Sturmian bounds for He₂H₉¹²⁺ as a centred octagonal bipyramid

Nucleus 1 (charge 1) is at (0,0,0); nuclei 2–9 (charge 1) are at height z = 0, 1.5 from the z axis, at azimuths 0°, 45°, …, 315°; nucleus 10 (charge 2) is at (0,0,1.5); nucleus 11 (charge 2) is at (0,0,−1.5). They are held fixed. An electron in ℝ³, at distances r₁, …, r₁₁ from them, has H = −½Δ − 1/r₁ − … − 1/r₉ − 2/r₁₀ − 2/r₁₁ in atomic units. We enclose its ground energy E.

Bounds are rounded outwards (lower ones down, upper ones up), and the ratios Mv/v up for E's lower bound and down for its upper one. Gaps and percentages of −E come from the printed bounds.

The point group D₈h makes the sites within {2–9} and {10,11} equivalent. The table gives the distances Rᵢⱼ, the potential of the other charges Zⱼ, and ⟨H⟩ (rounded up) in each nucleus's own 1s orbital. Distances, overlaps and matrices are shown rounded, but used unrounded.
site | to 1 | to 2–9 | to 10,11 | Σ Zⱼ/Rᵢⱼ | 1s energy
1 | – | 1.5 (×8) | 1.5 (×2) | 8.00 | −7.50
2 | 1.5 | 1.15 (×2), 2.12 (×2), 2.77 (×2), 3 | 2.12 (×2) | 6.29 | −6.19
10 | 1.5 | 2.12 (×8) | 3 | 5.10 | −7.09
Site 1 gives E ≤ −7.50, and merging all 13 units of charge gives E ≥ −84.5.

In the inner product of −½Δ + k²/2, k/rᵢ = Σₙ Pᵢₙ/n, where Pᵢₙ projects on the n² Sturmians of shell n about site i (hydrogen orbitals, all with exponent k). So H ≥ −k²/2 exactly when K = Σ ZᵢPᵢₙ/n is at most k (Birman–Schwinger). Past shell N, replacing 1/n by 1/(N+1) raises K and gives a lower bound on E, while replacing it by 0 gives an upper bound. As Σₙ Pᵢₙ = 1, either leaves a finite matrix.

For N = 1, K ≤ 6.5 + ½Σ ZᵢPᵢ₁, and that sum's nonzero eigenvalues are those of Mᵢⱼ = S(Rᵢⱼ)Zⱼ, with the overlap S(R) = (1+kR)e^(−kR). For a positive v, the top one lies between the least and greatest (Mv)ᵢ/vᵢ (Collatz–Wielandt). At k = 7.6, S(1.15) = 0.0016 and the rest are under 0.0005. With v = 1 the greatest ratio is 2.001. So K ≤ 6.5 + 2.001/2 ≤ 7.6, and E ≥ −28.88.
For the upper bound, K ≥ Σ ZᵢPᵢ₁. At k = 2.25, S(1.15) = 0.271, S(1.5) = 0.150, S(2.12) = 0.049, S(2.77) = 0.014 and S(3) = 0.0091. Here are M, with its columns summed over equivalent sites, and a v:
M | 1 | 2–9 | 10,11 | v | Mv/v
1 | 1 | 1.198 | 0.599 | 4 | 2.347
2 | 0.150 | 1.676 | 0.195 | 2 | 2.463
10 | 0.150 | 0.390 | 2.018 | 5 | 2.294
So K reaches 2.294 ≥ 2.25, and E ≤ −2.53125.

More shells, with k tuned, give these bounds in interval arithmetic. Only functions invariant under D₈h are needed, as the ground state is positive.
N | functions | tail 13/(N+1) | lower | upper | gap/(−E) | time
1 | 3 | 13/2 | −28.2 | −2.6 | 308% | 20 ms
2 | 8 | 13/3 | −16.1 | −4.0 | 146% | 20 ms
3 | 17 | 13/4 | −11.3 | −5.6 | 69% | 10 ms
4 | 29 | 13/5 | −9.04 | −7.06 | 24% | 20 ms
6 | 67 | 13/7 | −8.36 | −8.23 | 1.6% | 20 ms
8 | 126 | 13/9 | −8.320 | −8.271 | 0.59% | 30 ms
12 | 339 | 1 | −8.307 | −8.294 | 0.16% | 0.1 s
16 | 708 | 13/17 | −8.3040 | −8.2985 | 0.066% | 0.6 s
20 | 1281 | 13/21 | −8.3030 | −8.3001 | 0.035% | 2.2 s
From N = 12 to 20 the gap falls like N^−2.9. The upper bound passes site 1's −7.50 by N = 6. An uncertified Ritz calculation in 491 Gaussians gives −8.3018.

A cut only misprices the weight beyond it. Here, uncertified, are the N = 20 trial state's weights ⟨Pᵢₙ⟩ in percent, the Gaussians' ⟨1/rᵢ⟩ = −∂E/∂Zᵢ, and the same derivative of the N = 2 lower bound.
site | n=1 | 2 | 3 | 4 | 5 | 6 | n>6 | ⟨1/rᵢ⟩ | at N=2
1 | 30.2 | 38.8 | 22.0 | 6.0 | 1.8 | 0.4 | 0.8 | 1.36 | 1.89
2 | 2.1 | 8.6 | 21.8 | 31.9 | 24.3 | 8.1 | 3.2 | 0.653 | 1.89
10 | 5.4 | 9.5 | 19.8 | 30.1 | 24.0 | 7.8 | 3.4 | 0.715 | 3.78
So ⟨−½Δ⟩ ≈ −8.302 + 1.36 + 8×0.653 + 4×0.715 ≈ 1.1. Cutting only some sites from 16 shells to 2 drops the lower bound from −8.304 to −12.37 for {2–9} (49% of −E), −9.148 for {10,11} (10%) and −8.333 for {1} (0.35%).

Multiplying every length by t, at N = 16, with the nuclear repulsion U ≥ 39.37/t:
t | E | gap/(−E) | E + U at least
0.25 | [−25.2545, −25.2519] | 0.010% | 132
0.5 | [−14.8540, −14.8509] | 0.021% | 63.8
0.75 | [−10.6168, −10.6129] | 0.037% | 41.8
1 | [−8.3040, −8.2985] | 0.066% | 31.0
1.25 | [−6.8472, −6.8387] | 0.12% | 24.6
1.5 | [−5.852, −5.836] | 0.27% | 20.3
2 | [−4.69, −4.57] | 2.6% | 14.9
E rises with t (Lieb–Simon), so each row's lower bound holds out to the next, starting from −84.5 at t = 0. That keeps E + U above He⁺'s −2 for all t ≤ 2.